Sobolev-type inequalities for a linear-plus-quadratic potential in four dimensions

(a) A particle in four dimensions has H = −∇² + V with V = r²/2 + r/2 (ħ²/2m = 1). E₀ is its lowest energy. Bound E₀ from below by integrals over the classically allowed region.
(b) E₀ is its lowest energy with angular momentum ℓ = 1. The rest is as in (a).
(c) E₀ is its lowest energy with angular momentum ℓ = 2. The rest is as in (a).

Bounds are rounded outwards (lower ones down, upper ones up), and integrals are rounded up. Gaps and percentages come from the rounded numbers as printed.

(a) The ground state has no node, so work among radial states. Here ∇²ψ = ψ″ + 3ψ′/r, with weight r³.

On the line, a well −v binds with energy at most κ², where κ^(2p − 1) = Cₚ∫vᵖ, C₁ = 1/2, C₂ = 3/16 and C₃ = 5/36 (Keller's sharp form of Sobolev's inequality). In the variable ln r, H ≥ μ says that the well r²(μ − V) binds with κ ≤ 1. V increases, so for μ = V(R) it is enough that Cₚ∫r^(2p − 1)(μ − V)ᵖ dr over (0, R) is at most 1.

With r = Rs, μ − V = a(1 − s²) + b(1 − s), where a = R²/2 and b = R/2. Let Iₚ = ∫r^(2p − 1)(μ − V)ᵖ over (0, R).

I₁ = R²(a/4 + b/6) = R⁴/8 + R³/12. At R = 1.8, with each term rounded up, that is at most 1.313 + 0.486 = 1.799, within the allowed 2, so E₀ ≥ (1/2)·1.8² + (1/2)·1.8 = 63/25 = 2.52.

I₂ = R⁴(a²/24 + 11ab/210 + b²/60) = R⁸/96 + 11R⁷/840 + R⁶/240. At R = 2.03, with each term rounded up, that is at most 3.004 + 1.861 + 0.292 = 5.157, within the allowed 16/3, so E₀ ≥ (1/2)·2.03² + (1/2)·2.03 = 61509/20000 > 3.075.

I₃ = R⁶(a³/120 + 71a²b/4620 + ab²/105 + b³/504) = R¹²/960 + 71R¹¹/36960 + R¹⁰/840 + R⁹/4032. At R = 1.95, with each term rounded up, that is at most 3.149 + 2.978 + 0.947 + 0.102 = 7.176, within the allowed 36/5, so E₀ ≥ (1/2)·1.95² + (1/2)·1.95 = 2301/800 > 2.876.

Upper bound. The mean energy of any trial state is at least E₀. The state ψ = e^(−a²r²/2) has ⟨rⁿ⁺²⟩/⟨rⁿ⟩ = (n + 4)/(2a²) and ⟨r⟩ = 3√π/(4a), and kinetic energy 2a². So ⟨H⟩ = 2a² + 1/a² + 3√π/(8a), which has a minimum near a = 0.898, and a = 7/8 gives E₀ ≤ 49/32 + 64/49 + 3√π/7 < 3.597.

So 3.075 ≤ E₀ ≤ 3.597, a gap of 15% of the zero-point energy. Numerically (uncertified) E₀ ≈ 3.5925. On the same scale the lower bounds 2.520, 3.075 and 2.876 miss it by 30%, 14% and 20%, and the upper by 0.13%.

(b) Writing ψ = rYf(r), with Y a spherical harmonic, makes f a radial function in 6 dimensions, with ∇²f = f″ + 5f′/r and weight r⁵.

In the variable ln r, H ≥ μ says that the well r²(μ − V) binds with κ ≤ 2. V increases, so for μ = V(R) it is enough that Cₚ∫r^(2p − 1)(μ − V)ᵖ dr over (0, R) is at most 2^(2p − 1).

With r = Rs, μ − V = a(1 − s²) + b(1 − s), where a = R²/2 and b = R/2.

I₁ = R²(a/4 + b/6) = R⁴/8 + R³/12. At R = 2.2, with each term rounded up, that is at most 2.929 + 0.888 = 3.817, within the allowed 4, so E₀ ≥ (1/2)·2.2² + (1/2)·2.2 = 88/25 = 3.52.

I₂ = R⁴(a²/24 + 11ab/210 + b²/60) = R⁸/96 + 11R⁷/840 + R⁶/240. At R = 2.68, with each term rounded up, that is at most 27.73 + 13.01 + 1.55 = 42.29, within the allowed 128/3, so E₀ ≥ (1/2)·2.68² + (1/2)·2.68 = 3082/625 = 4.9312.

I₃ = R⁶(a³/120 + 71a²b/4620 + ab²/105 + b³/504) = R¹²/960 + 71R¹¹/36960 + R¹⁰/840 + R⁹/4032. At R = 2.64, with each term rounded up, that is at most 119.4 + 83.5 + 19.6 + 1.6 = 224.1, within the allowed 1152/5, so E₀ ≥ (1/2)·2.64² + (1/2)·2.64 = 3003/625 = 4.8048.

Upper bound. The state f = e^(−a²r²/2) has ⟨rⁿ⁺²⟩/⟨rⁿ⟩ = (n + 6)/(2a²) and ⟨r⟩ = 15√π/(16a), and kinetic energy 3a². So ⟨H⟩ = 3a² + 3/(2a²) + 15√π/(32a), which has a minimum near a = 0.888, and a = 7/8 gives E₀ ≤ 147/64 + 96/49 + 15√π/28 < 5.2056.

So 4.9312 ≤ E₀ ≤ 5.2056, a gap of 5.3% of the height above the bottom of the well. Numerically (uncertified) E₀ ≈ 5.20308. On the same scale the lower bounds 3.5200, 4.9312 and 4.8048 miss it by 32%, 5.2% and 7.7%, and the upper by 0.048%.

(c) Writing ψ = r²Yf(r), with Y a spherical harmonic, makes f a radial function in 8 dimensions, with ∇²f = f″ + 7f′/r and weight r⁷.

In the variable ln r, H ≥ μ says that the well r²(μ − V) binds with κ ≤ 3. V increases, so for μ = V(R) it is enough that Cₚ∫r^(2p − 1)(μ − V)ᵖ dr over (0, R) is at most 3^(2p − 1).

With r = Rs, μ − V = a(1 − s²) + b(1 − s), where a = R²/2 and b = R/2.

I₁ = R²(a/4 + b/6) = R⁴/8 + R³/12. At R = 2.4, with each term rounded up, that is at most 4.148 + 1.152 = 5.3, within the allowed 6, so E₀ ≥ (1/2)·2.4² + (1/2)·2.4 = 102/25 = 4.08.

I₂ = R⁴(a²/24 + 11ab/210 + b²/60) = R⁸/96 + 11R⁷/840 + R⁶/240. At R = 3.14, with each term rounded up, that is at most 98.5 + 39.5 + 4 = 142, within the allowed 144, so E₀ ≥ (1/2)·3.14² + (1/2)·3.14 = 32499/5000 = 6.4998.

I₃ = R⁶(a³/120 + 71a²b/4620 + ab²/105 + b³/504) = R¹²/960 + 71R¹¹/36960 + R¹⁰/840 + R⁹/4032. At R = 3.15, with each term rounded up, that is at most 995 + 583 + 115 + 8 = 1701, within the allowed 8748/5, so E₀ ≥ (1/2)·3.15² + (1/2)·3.15 = 5229/800 > 6.5362.

Upper bound. The state f = e^(−a²r²/2) has ⟨rⁿ⁺²⟩/⟨rⁿ⟩ = (n + 8)/(2a²) and ⟨r⟩ = 35√π/(32a), and kinetic energy 4a². So ⟨H⟩ = 4a² + 2/a² + 35√π/(64a), which has a minimum near a = 0.883, and a = 7/8 gives E₀ ≤ 49/16 + 128/49 + 5√π/8 = 4449/784 + 5√π/8 < 6.7826.

So 6.5362 ≤ E₀ ≤ 6.7826, a gap of 3.6% of the height above the bottom of the well. Numerically (uncertified) E₀ ≈ 6.78129. On the same scale the lower bounds 4.0800, 6.4998 and 6.5362 miss it by 40%, 4.2% and 3.6%, and the upper by 0.019%.